Three-index conditions on a few orbitals: triplet HPC with C–P at 3.3 Å, (8e, 7o)

The model geometry, chosen for the triplet, is Cs, with these bond lengths in Å: C–P 1.65; P–H 1.45. Angle: H–P–C 98°. From there C–P is set to 3.3 Å, the pieces moving rigidly. H is the Coulomb Hamiltonian of 8 electrons in the 7 natural orbitals of a ³A′ CASSCF/def2-SVP solution, with 7 inner orbitals (6 a′, 1 a″) kept full. This finite model is defined by its integrals in double precision, and its lower bounds say nothing about the continuum.

Orbitals (Cs labels; main atomic weights):
1 (a′): on P; P 3s 80%, P 3p 16%
2 (a′): C 2s
3 (a′): σ(C–P); P 3p 51%, C 2p 49%
4 (a″): π(C–P); P 3p 50%, C 2p 50%
5 (a″): π*(C–P); C 2p 50%, P 3p 50%
6 (a′): σ*(C–P); C 2p 51%, P 3p 49%
7 (a′): C 2p

The determinant Φ with occupations |2221100⟩ and unpaired spins up lies at −378.6830 hartree. E is H's lowest triplet eigenvalue, in millihartree (mEh) from there, and −E will be called the correlation energy. On which orbitals must T1 and T2′ be imposed to mend the DQG lower bound?

Energy bounds are rounded outwards (lower ones down, upper ones up). The gaps and percentages that follow come from the printed numbers.

⟨H⟩ is linear in the one- and two-electron density matrices (the moments), so its minimum under conditions that every state obeys is a lower bound, here certified in interval arithmetic. The minimizing moments are called the optimum. With annihilators a, occupations n = a†a and their total N, ⟨B†B⟩ ≥ 0 for any linear combination B of monomials aa (D), a†a† (Q) or a†a (G). For aaa (T1) or a†aa (T2), the three-electron terms cancel in ⟨B†B + BB†⟩ ≥ 0. T2′ is ⟨B†B + CC†⟩ ≥ 0, where C is of type a†aa and B adds single annihilators to it. With S_z = S = 1, the sum rules are ⟨X(N↑ − 5)⟩ = ⟨X(N↓ − 3)⟩ = ⟨XS₊⟩ = 0 for X = 1 or a†a.

Full CI (290 ³A′ functions) gives a state Ψ with the leading weights |2221100⟩ 0.415, |2212010⟩ 0.208, |2201120⟩ 0.181, |2210210⟩ 0.170, |2021102⟩ 0.0099, |2012012⟩ 0.0050 and occupations 1.999, 1.952, 1.239, 1.039, 0.962, 0.760, 0.049. With such a weight, Φ may lie well above the Hartree–Fock determinant, which would make relative gaps look smaller. Another triplet lies only about 13 mEh higher, so an optimum may resemble a mixture of states more than Ψ. Ψ proves E ≤ −148.015 and is numerically exact, so a lower bound's gap to that is its own slack. DQG gives E ≥ −159.49 in 0.8 s, a gap of 11.475 mEh, or 7.8% of the correlation energy.

Restricted to k orbitals, T1 and T2′ are matrices with one row for each operator, or C(2k,3) + 2k C(2k,2) + 2k rows. The DQG optimum, with (uncertified) occupations 1.997, 1.884, 1.212, 1.025, 0.919, 0.728, 0.235, violates them by over 10⁻⁵ on 8 of the 21 pairs, 25 of the 35 triples and 35 of the 35 quadruples of orbitals. An eigenvalue is the least value of a condition's mean square over B with coefficients of norm 1. Each line below adds the conditions on one of the most violated sets to DQG, or on all sets of a size at once, as separate matrices.
orbitals | rows | lowest eigenvalue | E ≥ | DQG gap closed
{2,3} | 32 | −0.0091 | −159.30 | 1.7%
{2,6} | 32 | −0.0074 | −159.40 | 0.8%
{2,3,6} | 116 | −0.037 | −154.54 | 43%
{2,4,5} | 116 | −0.036 | −154.80 | 41%
{3,6,7} | 116 | −0.016 | −159.06 | 3.7%
{2,3,4,6} | 288 | −0.038 | −154.48 | 44%
{2,3,5,6} | 288 | −0.038 | −154.50 | 43%
{2,3,4,5} | 288 | −0.038 | −154.22 | 46%
{2,3,6,7} | 288 | −0.038 | −152.25 | 63%
all pairs | 672 | – | −158.67 | 7.1%
all triples | 4060 | – | −151.51 | 70%

Now grow the best of those quadruples, 2 [C 2s], 3 [σ(C–P)], 6 [σ*(C–P)] and 7 [C 2p], by adding each time the orbital that exposes the lowest eigenvalue. The DQG optimum violates T1 on the set. Take B₁ = a₇↑a₃↓a₂↑ and B₂ = a₇↓a₆↑a₂↑ (braces are anticommutators).
rounded mean of | Ψ | DQG
{B₁†, B₁} = n₂↑n₃↓n₇↑ + (1−n₂↑)(1−n₃↓)(1−n₇↑) = 1 − n₂↑ − n₃↓ − n₇↑ + n₂↑n₃↓ + n₂↑n₇↑ + n₃↓n₇↑ | 0.000 | 0.066
{B₂†, B₂} = n₂↑n₆↑n₇↓ + (1−n₂↑)(1−n₆↑)(1−n₇↓) | 0.000 | −0.001
{B₁†, B₂} = [n₂↑ + (1−n₂↑)]a†₃↓a†₇↑a₇↓a₆↑ = a†₃↓a†₇↑a₇↓a₆↑ | 0.000 | −0.051
The last column's −0.001 for B₂ is already impossible, and the cross term makes it worse. For B = B₁ + B₂, ⟨B†B + BB†⟩ = 0.066 − 0.001 − 2×0.051 = −0.037, against 0.000 in Ψ.
The DQG optimum violates T2′ on the set. Take B₁ = a†₆↑a₇↑a₂↑ and B₂ = a†₃↓a₇↓a₂↑.
rounded mean of | Ψ | DQG
{B₁†, B₁} = n₂↑(1−n₆↑)n₇↑ + (1−n₂↑)n₆↑(1−n₇↑) = n₆↑ − n₂↑n₆↑ + n₂↑n₇↑ − n₆↑n₇↑ | 0.001 | 0.104
{B₂†, B₂} = n₂↑(1−n₃↓)n₇↓ + (1−n₂↑)n₃↓(1−n₇↓) | 0.001 | 0.002
{B₁†, B₂} = −[n₂↑ + (1−n₂↑)]a†₃↓a†₇↑a₇↓a₆↑ = −a†₃↓a†₇↑a₇↓a₆↑ | 0.000 | 0.051
In the last column the cross term's size exceeds the Cauchy–Schwarz limit √(0.104×0.002) = 0.014. For B = B₁ − 2B₂, ⟨B†B + BB†⟩ = 0.104 + 4×0.002 − 4×0.051 = −0.092, against 0.005 in Ψ. With 288 rows on {2,3,6,7} (1.2 s), E ≥ −152.25: 63% of the DQG gap is closed.

Adding orbital 1, 4 or 5 would expose an eigenvalue of −0.0026, −0.0014 or −0.0021, so 1 [on P] is next. The previous optimum violates T1 on the enlarged set. For B = a₆↓a₃↓a₁↓, {B†, B} = n₁↓n₃↓n₆↓ + (1−n₁↓)(1−n₃↓)(1−n₆↓) = 1 − n₁↓ − n₃↓ − n₆↓ + n₁↓n₃↓ + n₁↓n₆↓ + n₃↓n₆↓ has the mean 0.0003 in Ψ, but −0.0009 in that optimum.
The previous optimum violates T2′ on the enlarged set. For B = a†₁↓a₂↑a₁↑, {B†, B} = n₁↑(1−n₁↓)n₂↑ + (1−n₁↑)n₁↓(1−n₂↑) = n₁↓ − n₁↑n₁↓ + n₁↑n₂↑ − n₁↓n₂↑ has the mean 0.00028 in Ψ, but −0.00013 in that optimum. With 580 rows on {1,2,3,6,7} (2.6 s), E ≥ −151.82: 67% of the DQG gap is closed.

Adding orbital 4 or 5 would expose an eigenvalue of −0.0017 or −0.0018, so 5 [π*(C–P)] is next. The previous optimum violates T1 on the enlarged set. Take B₁ = a₅↓a₂↓a₁↓, B₂ = a₆↓a₅↓a₁↓ and B₃ = a₅↓a₃↓a₁↓.
rounded mean of | Ψ | optimum
{B₁†, B₁} = n₁↓n₂↓n₅↓ + (1−n₁↓)(1−n₂↓)(1−n₅↓) = 1 − n₁↓ − n₂↓ − n₅↓ + n₁↓n₂↓ + n₁↓n₅↓ + n₂↓n₅↓ | 0.17086 | 0.16568
{B₂†, B₂} = n₁↓n₅↓n₆↓ + (1−n₁↓)(1−n₅↓)(1−n₆↓) | 0.00011 | 0.00299
{B₃†, B₃} = n₁↓n₃↓n₅↓ + (1−n₁↓)(1−n₃↓)(1−n₅↓) | 0.00011 | 0.00247
{B₁†, B₂} = −[n₁↓n₅↓ − (1−n₁↓)(1−n₅↓)]a†₂↓a₆↓ = (1 − n₁↓ − n₅↓)a†₂↓a₆↓ | 0.00068 | 0.00270
{B₁†, B₃} = [n₁↓n₅↓ − (1−n₁↓)(1−n₅↓)]a†₂↓a₃↓ = −(1 − n₁↓ − n₅↓)a†₂↓a₃↓ | −0.00019 | 0.00584
{B₂†, B₃} = −[n₁↓n₅↓ − (1−n₁↓)(1−n₅↓)]a†₆↓a₃↓ = (1 − n₁↓ − n₅↓)a†₆↓a₃↓ | 0.00000 | −0.00261
For B = B₁ − 12B₂ − 14B₃, the last column gives ⟨B†B + BB†⟩ = 0.16568 + 144×0.00299 + 196×0.00247 − 24×0.00270 − 28×0.00584 − 336×0.00261 = −0.02492, against 0.19726 in Ψ. With 1,024 rows on {1,2,3,5,6,7} (3.7 s), E ≥ −151.73: 68% of the DQG gap is closed.

Orbital 4 [π(C–P)] comes last. The previous optimum violates T1 on the enlarged set. Take B₁ = a₇↓a₄↓a₂↑ and B₂ = a₇↓a₅↓a₂↑.
rounded mean of | Ψ | optimum
{B₁†, B₁} = n₂↑n₄↓n₇↓ + (1−n₂↑)(1−n₄↓)(1−n₇↓) = 1 − n₂↑ − n₄↓ − n₇↓ + n₂↑n₄↓ + n₂↑n₇↓ + n₄↓n₇↓ | 0.000 | 0.004
{B₂†, B₂} = n₂↑n₅↓n₇↓ + (1−n₂↑)(1−n₅↓)(1−n₇↓) | 0.000 | 0.002
{B₁†, B₂} = [n₂↑n₇↓ − (1−n₂↑)(1−n₇↓)]a†₄↓a₅↓ = −(1 − n₂↑ − n₇↓)a†₄↓a₅↓ | 0.000 | −0.017
In the last column the cross term's size exceeds the Cauchy–Schwarz limit √(0.004×0.002) = 0.003. For B = B₁ + B₂, ⟨B†B + BB†⟩ = 0.004 + 0.002 − 2×0.017 = −0.028, against 0.000 in Ψ.
The previous optimum violates T2′ on the enlarged set. Take B₁ = a†₂↓a₄↓a₂↑ and B₂ = a†₂↓a₅↓a₂↑.
rounded mean of | Ψ | optimum
{B₁†, B₁} = n₂↑(1−n₂↓)n₄↓ + (1−n₂↑)n₂↓(1−n₄↓) = n₂↓ − n₂↑n₂↓ + n₂↑n₄↓ − n₂↓n₄↓ | 0.000 | 0.004
{B₂†, B₂} = n₂↑(1−n₂↓)n₅↓ + (1−n₂↑)n₂↓(1−n₅↓) | 0.000 | 0.003
{B₁†, B₂} = [n₂↑(1−n₂↓) − (1−n₂↑)n₂↓]a†₄↓a₅↓ = (n₂↑ − n₂↓)a†₄↓a₅↓ | 0.000 | −0.023
In the last column the cross term's size exceeds the Cauchy–Schwarz limit √(0.004×0.003) = 0.003. For B = B₁ + B₂, ⟨B†B + BB†⟩ = 0.004 + 0.003 − 2×0.023 = −0.039, against 0.000 in Ψ. With 1,652 rows on {1,2,3,4,5,6,7} (10 s), E ≥ −148.217: 98% of the DQG gap is closed, and 0.202 mEh (0.14% of the correlation energy) is left.

Leaving one orbital out loses part of the full gain, from DQG to T1 and T2′ on all orbitals:
orbital | occupation in Ψ | E ≥ | share of the full gain lost
1 [on P] | 1.999 | −148.840 | 5.5%
2 [C 2s] | 1.952 | −157.09 | 79%
3 [σ(C–P)] | 1.239 | −152.51 | 38%
4 [π(C–P)] | 1.039 | −151.73 | 31%
5 [π*(C–P)] | 0.962 | −151.73 | 31%
6 [σ*(C–P)] | 0.760 | −152.43 | 37%
7 [C 2p] | 0.049 | −150.87 | 24%

So 4 of the 7 orbitals, with 17% of the rows, bring 64% of what all 7 gain.